Quantum Max Cut on a graph with 7 vertices and 14 edges

On 7 qubits, hᵢⱼ = (1 − SWAPᵢⱼ)/2 projects on a singlet. Bound the top eigenvalue λ of Σ hᵢⱼ over the 14 edges 1–2, 1–4, 1–6, 2–3, 2–7, 3–4, 3–5, 3–6, 3–7, 4–5, 4–7, 5–6, 5–7, 6–7.

Bounds are rounded outwards (lower ones down, upper ones up). Percentages come from the printed bounds, and the share of λ that the matching achieves is rounded down.

Any state's score bounds λ from below. A maximum cut, {1,3,5,7} | {2,4,6}, misses 3–5, 3–7, 5–7, and scores 11/2 as a product state. Singlets on the matching 1–6, 2–7, 3–5 leave 1/4 on the other edges, and score 3 + 11/4 = 5.75.

From above, a star of d edges has Σh ≤ (d+1)/2, so the positive parts of 2⟨h⟩ − 1 form a fractional matching. Its dual, yᵢ + yⱼ ≥ 1 with y = 1/2 on every vertex, gives λ ≤ (14 + 3.5)/2 = 8.75.

Squares of Hermitian operators are nonnegative, and expand by h² = h and {hᵢⱼ, hᵢₖ} = (hᵢⱼ + hᵢₖ − hⱼₖ)/2. Images are under the 4 symmetries generated by (4 6) and (3 7).
  (2 − (h₁₂ + h₁₄ + h₁₆))² = 4 − 2(h₁₂ + h₁₄ + h₁₆) − 0.5(h₂₄ + h₂₆ + h₄₆), weight 9
  (2 − (h₁₂ + h₂₃ + h₂₇))² = 4 − 2(h₁₂ + h₂₃ + h₂₇) − 0.5(h₁₃ + h₁₇ + h₃₇), weight 9
  (5 − 2(h₂₃ + h₃₄ + h₃₆) − 3(h₃₅ + h₃₇))² = 25 − 6(h₂₃ + h₃₄ + h₃₆) − 7.5(h₃₅ + h₃₇) − 2(h₂₄ + h₂₆ + h₄₆) − 3(h₂₅ + h₂₇ + h₄₅ + h₄₇ + h₅₆ + h₆₇) − 4.5h₅₇, weight 2, 2 images
  (5 − 2(h₁₄ + h₃₄ + h₄₇) − 3h₄₅)² = 25 − 9(h₁₄ + h₃₄ + h₄₇) − 12h₄₅ − 2(h₁₃ + h₁₇ + h₃₇) − 3(h₁₅ + h₃₅ + h₅₇), weight 2, 2 images
The weighted sum is ≥ 0, with constant 9×4 + 9×4 + 2×2×25 + 2×2×25 = 272. Dropping non-edges, each coefficient of −h should reach 36:
  1–2: 2×9×2 = 36
  1–4, 1–6: 9×2 + 2×9 = 36
  2–3, 2–7: 9×2 + 2×6 + 2×3 = 36
  3–4, 3–6, 4–7, 6–7: 2×6 + 2×3 + 2×9 = 36
  3–5, 5–7: 2×7.5 + 2×4.5 + 2×2×3 = 36
  3–7: 9×0.5 + 2×2×7.5 + 2×2×2 = 42.5
  4–5, 5–6: 2×2×3 + 2×12 = 36
So λ ≤ 272/36 < 7.5556.

Diagonalization certifies 7.08433 ≤ λ ≤ 7.08434. Measured from the lower end, the stars are 24% off and these squares 6.7%. At level k of a hierarchy, a semidefinite program finds the best sum of squares of degree-k polynomials in Paulis or swaps:
  Pauli level 1 (12 moments): λ ≤ 9.8329, 39% off
  swap level 1 (53 moments): λ ≤ 7.1959, 1.6% off
  Pauli level 2 (53 moments, 0.1 s): λ ≤ 7.1545, 0.99% off
  swap level 2 (89 moments, 1 s): λ ≤ 7.08434, <0.001% off

Uncertified ⟨h⟩ at swap level 1 (in brackets, the top eigenstate), for one edge of each symmetry class: 0.63 (0.60) on 1–2, 0.67 (0.67) on 1–4, 0.66 (0.67) on 2–3, 0.59 (0.65) on 3–4, 0.35 (0.30) on 3–5, 0.06 (0.00) on 3–7, 0.39 (0.30) on 4–5. The relaxation puts 7.702 on the 21 pairs within {1…7}, where a total spin ≥ 1/2 allows (7 − 1)(7 + 3)/8 = 7.5. That constraint alone gives 7.0867, closing 98% of the gap.

Total spin 7/2 scores 0. For each lower total spin S, the top eigenvalue, and its bound from swap level 1 with ⟨hS²⟩ = S(S+1)⟨h⟩ imposed:
  S = 5/2, irrep [6,1], dimension 7 − 1 = 6: x/2 ≈ 3.366, where x² − 10x + 22 = 0; bound 3.367
  S = 3/2, irrep [5,2], dimension 21 − 7 = 14: x/2 ≈ 5.727, where x⁴ − 32x³ + 370x² − 1818x + 3156 = 0; bound 5.731
  S = 1/2, irrep [4,3], dimension 35 − 21 = 14: x/2 ≈ 7.084, where x³ − 32x² + 330x − 1096 = 0; bound 7.087
Only S = 1/2 has a bound reaching λ.

By the printed squares alone, the matching achieves 5.75/7.5556 ≥ 76.1% of λ.